Sharing out the kinetic energy in LiH₉¹¹⁺ as a centred octagonal pyramid

Nucleus 1 (charge 3) is at (0,0,0); nuclei 2–9 (charge 1) are at height z = 0, 0.8 from the z axis, at azimuths 0°, 45°, …, 315°; nucleus 10 (charge 1) is at (0,0,0.8). They are held fixed. An electron in ℝ³, at distances r₁, …, r₁₀ from them, has H = −½Δ − 3/r₁ − 1/r₂ − … − 1/r₁₀ in atomic units. How well do fragments of fewer than 10 nuclei bound its ground energy E from below?

Bounds are rounded outwards (lower ones down, upper ones up). Gaps, and the percentages of them closed, come from the printed bounds.

The point group C₈v makes the sites within {2–9} equivalent. The distances are
site | to 1 | to 2–9 | to 10
1 | – | 0.8 (×8) | 0.8
2 | 0.8 | 0.612 (×2), 1.13 (×2), 1.48 (×2), 1.6 | 1.13
10 | 0.8 | 1.13 (×8) | –

If H is an average of Hamiltonians with charges on fewer sites, E is at least the average of their ground energies, since H's ground state is a trial state for each of these fragments. If each fragment's weight is shared among its images under C₈v, it's enough to match the total charges 3 on {1}, 8 on {2–9} and 1 on {10}. Single atoms do best with charge 12 each and the weights 1/4, 2/3 and 1/12, which gives E ≥ −72. For more sites, a search with linear programs picks weights, and charges in steps of 0.5. Beyond pairs it skips some sets of sites, favouring the most spread out. Pairs are certified in spheroidal coordinates, larger fragments by Birman–Schwinger.

With nearest-neighbour pairs:
−½Δ − 6/r₁ − 6/r₂ (sites 0.8 apart) ≥ −26.51, weight 1/3
−½Δ − 6/r₁ − 6/r₁₀ (sites 0.8 apart) ≥ −26.51, weight 1/6
−½Δ − 6/r₂ − 6/r₃ (sites 0.612 apart) ≥ −29.80, weight 1/2
The charges add up: (1/3)(6) + (1/6)(6) = 3 on {1}; (1/3)(6) + (1/2)(12) = 8 on {2–9}; (1/6)(6) = 1 on {10}. So E ≥ −(1/3)(26.51) − (1/6)(26.51) − (1/2)(29.80) ≥ −28.16.

With all pairs:
−½Δ − 6/r₁ − 6/r₂ (sites 0.8 apart) ≥ −26.51, weight 1/3
−½Δ − 6/r₁ − 6/r₁₀ (sites 0.8 apart) ≥ −26.51, weight 1/6
−½Δ − 6/r₂ − 6/r₆ (sites 1.6 apart) ≥ −21.78, weight 1/2
The charges add up: (1/3)(6) + (1/6)(6) = 3 on {1}; (1/3)(6) + (1/2)(12) = 8 on {2–9}; (1/6)(6) = 1 on {10}. So E ≥ −(1/3)(26.51) − (1/6)(26.51) − (1/2)(21.78) ≥ −24.15.

With triples:
−½Δ − 3.5/r₁ − 4/r₂ − 4/r₆ (sites 0.8, 0.8, 1.6 apart) ≥ −16.85, weight 24/47
−½Δ − 4/r₁ − 4.5/r₂ − 4.5/r₆ ≥ −20.04, weight 12/47
−½Δ − 6/r₁ − 6/r₁₀ (sites 0.8 apart) ≥ −26.51, weight 3/94
−½Δ − 4/r₂ − 4/r₆ − 4/r₁₀ (sites 1.6, 1.13, 1.13 apart) ≥ −15.55, weight 19/94
The charges add up: (24/47)(3.5) + (12/47)(4) + (3/94)(6) = 3 on {1}; (24/47)(8) + (12/47)(9) + (19/94)(8) = 8 on {2–9}; (3/94)(6) + (19/94)(4) = 1 on {10}. So E ≥ −(24/47)(16.85) − (12/47)(20.04) − (3/94)(26.51) − (19/94)(15.55) ≥ −17.71.

With quadruples:
−½Δ − 3/r₁ − 2.5/r₂ − 2.5/r₄ − 3/r₇ (sites 0.8, 0.8, 0.8, 1.13, 1.48, 1.48 apart) ≥ −14.63, weight 1/15
−½Δ − 3/r₁ − 3/r₂ − 3/r₄ − 3.5/r₇ ≥ −16.65, weight 8/15
−½Δ − 3/r₁ − 3/r₂ − 3/r₆ − 2.5/r₁₀ (sites 0.8, 0.8, 0.8, 1.6, 1.13, 1.13 apart) ≥ −15.46, weight 2/5
The charges add up: (1/15)(3) + (8/15)(3) + (2/5)(3) = 3 on {1}; (1/15)(8) + (8/15)(9.5) + (2/5)(6) = 8 on {2–9}; (2/5)(2.5) = 1 on {10}. So E ≥ −(1/15)(14.63) − (8/15)(16.65) − (2/5)(15.46) ≥ −16.04.

All 10 nuclei together, with 16 Sturmian shells each, give −15.640 ≤ E ≤ −15.624 in 3.0 s. Gaps are measured from −15.624.
fragments | site sets tried | lower | gap/(−E) | previous gap closed | added time
atoms | 3 | −72 | 361% | – | –
nearest-neighbour pairs | 3 | −28.16 | 80% | 78% | 0.2 s
all pairs | 7 | −24.15 | 55% | 32% | 0.4 s
triples | 8 | −17.71 | 13% | 76% | 10 s
quadruples | 8 | −16.04 | 2.7% | 80% | 17 s

By weight, the chosen pairs are 1.20 apart, against 1.08 over all 45 pairs. Searching again without one pair and its equivalents takes −24.15 to −28.27 for {1,2}, −24.44 for {1,10} and −24.31 for {2,6}. The pair bound lets each fragment choose its own state, with these uncertified moments:
state | ⟨−½Δ⟩ | ⟨1/r⟩ at 1 | ⟨1/r⟩ at 2–9 | ⟨1/r⟩ at 10
{1,2}, charges 6, 6 | 15.8 | 3.53 | 3.53 | –
{1,10}, charges 6, 6 | 15.8 | 3.53 | – | 3.53
{2,6}, charges 6, 6 | 17.8 | – | 3.30 | –
all 10 | 5.2 | 3.17 | 1.25 | 1.26
On average they pay 16.8 of kinetic energy for 41.0 of attraction, where the real state pays 5.2 for 20.8.